Lehmann's bounds on three ¹A₁ levels of CH₂⁶⁺ (isosceles triangle with apex angle 90°, R = 1.5 bohr)

Two electrons move in the continuum around fixed nuclei: H(1) and H(2) are each a distance R from C, at an angle of 90°, where R = 1.5. In atomic units Ĥ = h₁ + h₂ + 1/r₁₂, with h = −∇²/2 − 1/r_H(1) − 6/r_C − 1/r_H(2). Energies omit the nuclear repulsion, 2·6/1.5 + 1/2.121 ≈ 8.471. The point group is C2v, with H(1) at (0, 1.06, −0.80), C at (0, 0, 0.27) and H(2) at (0, −1.06, −0.80). In the sector ¹A₁ (totally symmetric), the levels are E₀ ≤ E₁ ≤ …, with each multiplet counted once. Enclose the lowest few together.

Energy bounds are rounded outwards (lower ones and ρ down, upper ones up), and certified gaps are rounded up. Heights above E₀ and their percentages come from the printed bounds.

The states of h below −1.53 are counted by the eigenvalues above 1 of its Birman–Schwinger kernel. Expanding that in 1950 Sturmians, with a bound on the rest, shows that eigenvalue number 31 is at most 0.938, so there are only 30: 13×a₁ + 7×b₂ + 7×b₁ + 3×a₂. Gaussian orbitals |i⟩ approximate those, and 7×a₁ + 4×b₂ + 3×b₁ + a₂ more allow for correlation. Bounds on their residuals prove h ≥ Σ eᵢ|i⟩⟨i| − 1.53(1 − P), where P projects on all 45. These are the main ones used below, with their radius about the centre of charge, their mean inverse distance from each kind of centre (which shows where they sit) and their e:

orbital | √⟨r²⟩ | ⟨1/r_H(1)⟩ | ⟨1/r_C⟩ | e
1a₁ | 0.391 | 0.67 | 6.00 | −19.339
2a₁ | 0.901 | 0.88 | 1.45 | −6.195
3a₁ | 1.1 | 0.53 | 1.54 | −5.556
4a₁ | 1.6 | 0.90 | 0.88 | −3.571
5a₁ | 1.6 | 0.69 | 0.74 | −3.251
6a₁ | 1.8 | 0.53 | 0.73 | −3.004
7a₁ | 2.3 | 0.38 | 0.72 | −2.727

Without repulsion a configuration has its bare energy, the sum of its e. A state with an electron outside P is only known to lie above −19.339 − 1.53 = −20.869, a ceiling on every bound from these orbitals. Bazley's projection restores part of the repulsion: by Cauchy–Schwarz, 1/r₁₂ is at least the operator that is (Q r₁₂ Q)⁻¹ on a set Q of configurations and 0 elsewhere, so that replacement lowers every level.

Alone in Q, a configuration is lifted by 1/⟨r₁₂⟩, which is less than its true ⟨1/r₁₂⟩, while the others stay at their bare energies. The lowest few are:

sector | configuration | bare | ⟨r₁₂⟩ | bare + 1/⟨r₁₂⟩ | ⟨1/r₁₂⟩
¹A₁ | (1a₁)² | −19.339 − 19.339 = −38.678 | 0.3645 | −35.93 | 3.75
¹A₁ | 1a₁ 2a₁ | −19.339 − 6.195 = −25.534 | 0.9624 | −24.49 | 1.43
¹A₁ | 1a₁ 3a₁ | −19.339 − 5.556 = −24.895 | 0.9208 | −23.81 | 1.51
¹A₁ | 1a₁ 4a₁ | −19.339 − 3.571 = −22.910 | 1.653 | −22.31 | 0.867
¹A₁ | 1a₁ 5a₁ | −19.339 − 3.251 = −22.590 | 1.584 | −21.96 | 0.740
¹A₁ | 1a₁ 6a₁ | −19.339 − 3.004 = −22.343 | 1.743 | −21.77 | 0.718
¹A₁ | 1a₁ 7a₁ | −19.339 − 2.727 = −22.066 | 1.998 | −21.57 | 0.709

That projection supplies a ρ ≤ Eₙ. Take the lowest n Ritz functions ψ of K correlated Gaussians, with upper bounds λ and residuals r = (Ĥ − λ)ψ. If their matrix of (Ĥ − x)(Ĥ − ρ) has k negative eigenvalues, then at least k levels lie between x and ρ, so Eₙ₋ₖ > x. That is Lehmann's bound. Even with half its kinetic energy, h is certified to stay above −40. So with T the electrons' kinetic energy and any s > 0, Ĥ + c ≥ (T + s)/2 for c = 80 + s/2. Dividing the product by Ĥ + c gives a weighted bound, in which (ρ + c)μ takes the place of ‖r‖² when x is near λ, for a certified μ ≥ 2⟨r|(T + s)⁻¹|r⟩. For comparison, "one by one" estimates the gap from applying that to single functions from the top down, each taking as its ρ the better of the result for the level above and Bazley's bound on it.

¹A₁ has 20·21/2 (a₁⊗a₁) + 11·12/2 (b₂⊗b₂) + 10·11/2 (b₁⊗b₁) + 4·5/2 (a₂⊗a₂) = 341 configurations. With Q made from the lowest orbitals:

orbitals | size of Q | E₀ ≥ | E₁ ≥ | E₂ ≥ | E₃ ≥
1 | 1 | −35.935 | −25.534 | −24.895 | −22.910
2 | 3 | −35.897 | −24.895 | −24.475 | −22.910
3 | 4 | −35.895 | −24.895 | −24.472 | −22.910
4 | 5 | −35.892 | −24.895 | −24.470 | −22.910
6 | 10 | −35.850 | −24.471 | −23.763 | −22.910
9 | 21 | −35.834 | −24.421 | −23.757 | −22.343
13 | 34 | −35.827 | −24.409 | −23.755 | −22.238
30 | 153 | −35.804 | −24.393 | −23.697 | −22.206
37 | 240 | −35.709 | −24.345 | −23.631 | −22.153
45 | 341 | −35.319 | −24.271 | −23.545 | −22.101

Take n = 3, ρ = −22.101, s = 20 and c = 90. In brackets is each Ritz value's gap to its weighted lower bound, with both rounded outwards:

K | λ₀ | λ₁ | λ₂ | seconds
12 | −35.013 (2.269) | −23.972 (11.862) | −23.224 (6.559) | 0.9
24 | −35.062 (0.175) | −24.197 (2.228) | −23.466 (2.217) | 1.9
48 | −35.073 (0.019) | −24.229 (0.289) | −23.499 (0.370) | 5.1
96 | −35.0746 (0.0022) | −24.232 (0.029) | −23.503 (0.037) | 14
192 | −35.07473 (0.00036) | −24.2332 (0.0045) | −23.5038 (0.0065) | 49
384 | −35.074753 (0.000030) | −24.23329 (0.00060) | −23.50389 (0.00092) | 190

At K = 384, the certified gaps compare with the estimates from the matrix's diagonal alone:

level | ‖r‖²/(ρ − λ) | unweighted gap | μ(ρ + c)/(ρ − λ) | weighted gap | one by one
E₀ | 8.15/12.973753 ≈ 0.63 | 0.65 | 5.49×10⁻⁶·67.899/12.973753 ≈ 2.9×10⁻⁵ | 0.000030 | 3.3×10⁻⁵
E₁ | 6.05/2.13229 ≈ 2.8 | 3.8 | 1.84×10⁻⁵·67.899/2.13229 ≈ 0.00059 | 0.00060 | 0.0017
E₂ | 6.30/1.40289 ≈ 4.5 | 3.6 | 1.89×10⁻⁵·67.899/1.40289 ≈ 0.00091 | 0.00092 | 0.00091

level | leading configurations (uncertified) | best enclosure | height above E₀
E₀ | (1a₁)² 99% | [−35.074783, −35.074753] | —
E₁ | 1a₁ 2a₁ 95% | [−24.23389, −24.23329] | [10.840863, 10.841493] (±0.0029%)
E₂ | 1a₁ 3a₁ 95% | [−23.50481, −23.50389] | [11.569943, 11.570893] (±0.0041%)